The fifth electron miniband of a GaAs/AlGaAs superlattice with eight layers in 35.2 nm

At zero in-plane momentum, an electron's envelope u(z) has H = −(d/dz) p (d/dz) + V, with p = (38.1/m) meV nm² for a relative mass m. These model layers repeat without end:

layer | material | d (nm) | V (meV) | m
1 | Al0.2Ga0.8As | 2 | 165 | 0.084
2 | GaAs | 8 | 0 | 0.067
3 | Al0.2Ga0.8As | 3.5 | 165 | 0.084
4 | GaAs | 7 | 0 | 0.067
5 | Al0.2Ga0.8As | 1.2 | 165 | 0.084
6 | GaAs | 6 | 0 | 0.067
7 | Al0.2Ga0.8As | 2.5 | 165 | 0.084
8 | GaAs | 5 | 0 | 0.067

Enclose miniband 5 for all Bloch vectors, in meV.

All bounds are rounded outwards (lower ones down, upper ones up). Widths, gaps and percentages come from the printed bounds.

A free (Neumann) cut lets u jump, so it can only lower the levels. A hard (Dirichlet) one forces u = 0, and can only raise them. Neither leaves any dependence on the Bloch vector. Cutting all eight interfaces leaves boxes with levels V + p(jπ/d)², from j = 0 if free and j = 1 if hard. Here p ≈ 453.57, 568.657, 453.57, 568.657, 453.57, 568.657, 453.57, 568.657 and pπ²/d² ≈ 1119.1, 87.694, 365.43, 114.54, 3108.7, 155.90, 716.25, 224.50. Rounded outwards, the free levels start 0, 0, 0, 0, 87, 114 and the hard ones 88, 115, 156, 225, 351, 459.

Cutting through the middles of layers 1, 3, 5 and 7 leaves four wells.

between layers | lowest free levels ≥ | lowest hard levels ≤
1 and 3 | 27.6, 116.1, 265.9 | 48.7, 195.7, 441.5
3 and 5 | 27.6, 133.6 | 64.4, 258.4
5 and 7 | 30.1, 159.3 | 87.1, 351.6
7 and 1 | 41.7, 195.4 | 102.0, 414.5

Sorted, these put miniband 5 in [116.1, 195.7] and miniband 6 above 133.6, which doesn't separate them.

Each level is certified by a count. A layer's solution with end values u and w gives ⟨H − E⟩ = a(u² + w²) − 2buw, where q = √(|E − V|/p), a = pq cot qd and b = pq/sin qd (hyperbolic if E < V). Adding these forms gives an exact Schur complement, a cyclic matrix in which neighbouring interfaces couple by −b (the last by +b if u is antiperiodic). So the levels below E number Σ ⌊qd/π⌋, over layers with E > V, plus that matrix's negative pivots (Wittrick–Williams).

By Floquet theory the bottom of miniband 5 is the fifth periodic level. At E = 137.6, with p and q unrounded in the later columns:

layer | E − V | q | qd | a | b
1 | −27.4 | 0.2458 | 0.492 | 244.76 | 217.90
2 | 137.6 | 0.4919 | 3.935 | 275.14 | −392.36
3 | −27.4 | 0.2458 | 0.860 | 160.08 | 114.89
4 | 137.6 | 0.4919 | 3.443 | 898.66 | −941.19
5 | −27.4 | 0.2458 | 0.295 | 388.87 | 372.55
6 | 137.6 | 0.4919 | 2.951 | −1453.37 | 1480.04
7 | −27.4 | 0.2458 | 0.614 | 203.71 | 170.50
8 | 137.6 | 0.4919 | 2.460 | −344.47 | 443.74

From the interface before layer 1, the diagonal is −99.71, 519.90, 435.22, 1058.74, 1287.53, −1064.50, −1249.66, −140.76 and the corner entry −443.74. These rounded entries have pivots −99.7, 996, 281, 1012, 412, −1401, 313, 1.4, of the same signs as the exact ones, so the count is 2 + 2 = 4 and the bottom is above 137.6.

The top of miniband 5 is the fifth antiperiodic level. At E = 147.1:

layer | E − V | q | qd | a | b
1 | −17.9 | 0.1987 | 0.397 | 238.60 | 220.93
2 | 147.1 | 0.5086 | 4.069 | 216.94 | −361.54
3 | −17.9 | 0.1987 | 0.695 | 149.83 | 119.71
4 | 147.1 | 0.5086 | 3.560 | 650.01 | −711.45
5 | −17.9 | 0.1987 | 0.238 | 385.11 | 374.42
6 | 147.1 | 0.5086 | 3.052 | −3206.39 | 3219.41
7 | −17.9 | 0.1987 | 0.497 | 196.11 | 174.18
8 | 147.1 | 0.5086 | 2.543 | −424.06 | 513.30

From the interface before layer 1, the diagonal is −185.46, 455.54, 366.77, 799.84, 1035.12, −2821.28, −3010.28, −227.95 and the corner entry 513.30. These rounded entries have pivots −185, 719, 185, 722, 334, −3241, 188, −4.5, of the same signs as the exact ones, so the count is 2 + 3 = 5 and the top is below 147.1.

Bisecting on the same count gives the levels for each choice of cut:

cut at | bottom ≥ | top ≤ | excess over the last row's width | time
every interface | 87 | 351 | 2712% | –
every barrier | 116.1 | 195.7 | 748% | 0.4 s
middle of layer 1 only | 125.3 | 154.8 | 214% | 63 ms on average
middle of layer 2 only | 80.3 | 151.5 | 658% | –
middle of layer 3 only | 135.0 | 159.4 | 160% | –
middle of layer 4 only | 82.2 | 161.8 | 748% | –
middle of layer 5 only | 134.4 | 147.8 | 43% | –
middle of layer 6 only | 78.6 | 162.2 | 790% | –
middle of layer 7 only | 137.63 | 147.75 | 7.8% | –
middle of layer 8 only | 80.2 | 164.3 | 796% | –
no cut | 137.63 | 147.02 | – | 55 ms

The free cut in layer 1 loses about 12 at the bottom. Adding γu² just after it and subtracting γu² just before it changes nothing in the uncut crystal, but makes the bound 134.13 at γ = 98, 137.62 at γ = 200 and 117.87 at γ = 390 meV nm. These γ are chosen from the uncut crystal's edge state, as about half, once and twice its p(du/dz)/u ≈ 195 there.

With no cut, the bottom is also at most 137.64 and the top at least 147.01, so the width lies in [9.37, 9.39]. Miniband 4 ends in [77.89, 77.90], so the gap below lies in [59.73, 59.75]. Miniband 6 starts in [164.90, 164.91], so the gap above lies in [17.88, 17.90].